The saturation field of the spin-(½, ½, 1) Heisenberg chain with pendant triangles

Each cell n ∈ ℤ has spins aₙ, bₙ and cₙ of lengths ½, ½ and 1 (ħ = 1), and

H = H₀ − h Sᶻ_total, with H₀ = Σₙ [aₙ·aₙ₊₁ − aₙ·bₙ − aₙ·cₙ + bₙ·cₙ].

Bracket h_sat, the least h at which the polarized state is a ground state.

Bounds and percentage ranges are rounded outwards (lower ends down, upper ends up). Excesses come from the printed numbers.

The polarized state has ⟨H₀⟩ = 1/4 − 1/4 − 1/2 + 1/2 = 0 per cell. A magnon (one spin lowered by a step) of momentum k costs an eigenvalue of h + T, where the Hermitian matrix T has

T_aa = 0.5 + cos k, T_bb = −0.5, T_cc = 0, T_ab = −0.5, T_ac = −0.5√2, T_bc = 0.5√2.

With u = cos k, det(h + T) = (h − 1)(h² + uh + h + 0.5u − 0.5). The largest root in h is the same at every k (a flat band). Below it a magnon lowers the energy, so h_sat ≥ h₁ = 1.

For each spin let ν = s − Sᶻ and β = S⁺/√(2s). Then, summing the quadratic form over sites, H = const + β†(h + T)β + V, with

V = Σₙ [ν(aₙ)ν(aₙ₊₁) − ν(aₙ)ν(bₙ) − ν(aₙ)ν(cₙ) + ν(bₙ)ν(cₙ) + h ν(cₙ)(ν(cₙ) − 1)/2].

At h = 1, with |A|² = A†A, β†(h + T)β = Σₙ [(1/2) |a⁺ₙ − b⁺ₙ − c⁺ₙ|² + (1/2) |a⁺ₙ + a⁺ₙ₊₁|²]. Magnons attract through ν(aₙ)ν(bₙ) and ν(aₙ)ν(cₙ), so h₁ might not suffice.

N magnons that change H₀ by E prove h_sat ≥ −E/N. A site named twice is lowered twice. On Bloch sums of the magnon pairs a₁b₁, a₁c₁, a₁b₂ and b₁a₂ with momentum 0, H₀ changes by [[−1, 0.5√2, 0.5, 0.5], [0.5√2, −0.5, 0, 0], [0.5, 0, 0, 0], [0.5, 0, 0, 0]], with lowest level at most −1.7071, so h_sat ≥ 0.8535, not yet above h₁. Each row below limits the span from the first magnon to the last, in sites ordered a₁, b₁, c₁, a₂, …, which cramps the larger N.

N | greatest span | states | momentum | mean span | h_sat ≥ | above h₁?
2 | 48 | 145 | 0 | 2.6 | 1.0850 | yes
3 | 24 | 876 | 0 | 4.2 | 1.1131 | yes
4 | 12 | 862 | 0 | 6.5 | 1.1069 | yes
5 | 8 | 455 | 0 | 6.9 | 0.9684 | no
6 | 6 | 126 | 0 | 5.4 | 0.5952 | no

The three magnons favour b₁a₂b₂ (17%), a₁b₁b₂ (17%) and b₁a₂c₂ (8.4%), with the rest spread over other configurations.

From above, H is the sum of the translates of

K = a₁·a₂ − a₁·b₁ − a₁·c₁ + b₁·c₁ − h[(1/2) (aᶻ₁ + aᶻ₂) + bᶻ₁ + cᶻ₁],

whose polarized state lies below all its states with 1, 2, 3 and 4 magnons beyond h ≈ 1.386001, 1.232, 0.756 and 0.333 respectively (no larger number needs more than the highest of these), so h_sat ≤ 1.38601. Longer runs of sites, and added terms that cancel between translates, give these upper bounds:

best cluster tried of each length | equal shares | best terms added | excess over 1.1131 | time
a₁…a₂ | 1.38601 | 1.211 | 8.8% | 0.05 s
c₁…a₃ | 1.50001 | 1.207 | 8.4% | 0.1 s
a₁…c₂ | 1.207 | 1.207 | 8.4% | 0.1 s
a₁…a₃ | 1.289 | 1.157 | 3.9% | 0.3 s
c₁…a₄ | 1.430 | 1.155 | 3.8% | 3 s

So 1.1131 ≤ h_sat ≤ 1.155, which exceeds h₁ by 11.3 to 15.5%. The lower bound comes from the row with N = 3 and greatest span 24, and the upper from the row c₁…a₄, by separate certificates that are not printed.

With coupling g on aₙ·aₙ₊₁ + bₙ·cₙ, and 2, 3 and 4 magnons kept within spans of only 32, 16 and 10 sites, which can understate or hide their binding:

g | h₁ | reached at | from 2 to 4 magnons | best upper bound on c₁…a₄
0.25 | (−3 + √13)/4 ≈ 0.1514 | k = π | not needed | 0.1514
0.5 | (−1 + √3)/2 ≈ 0.3660 | k = π | no clear gain | 0.3786
1.5 | (1 + √7)/2 ≈ 1.8229 | k = π | 1.9002 (N = 3) | 1.9581
2 | 1 + √3 ≈ 2.7321 | k = π | no clear gain | 2.7797
3 | 2 + √7 ≈ 4.6458 | k = π | not needed | 4.6458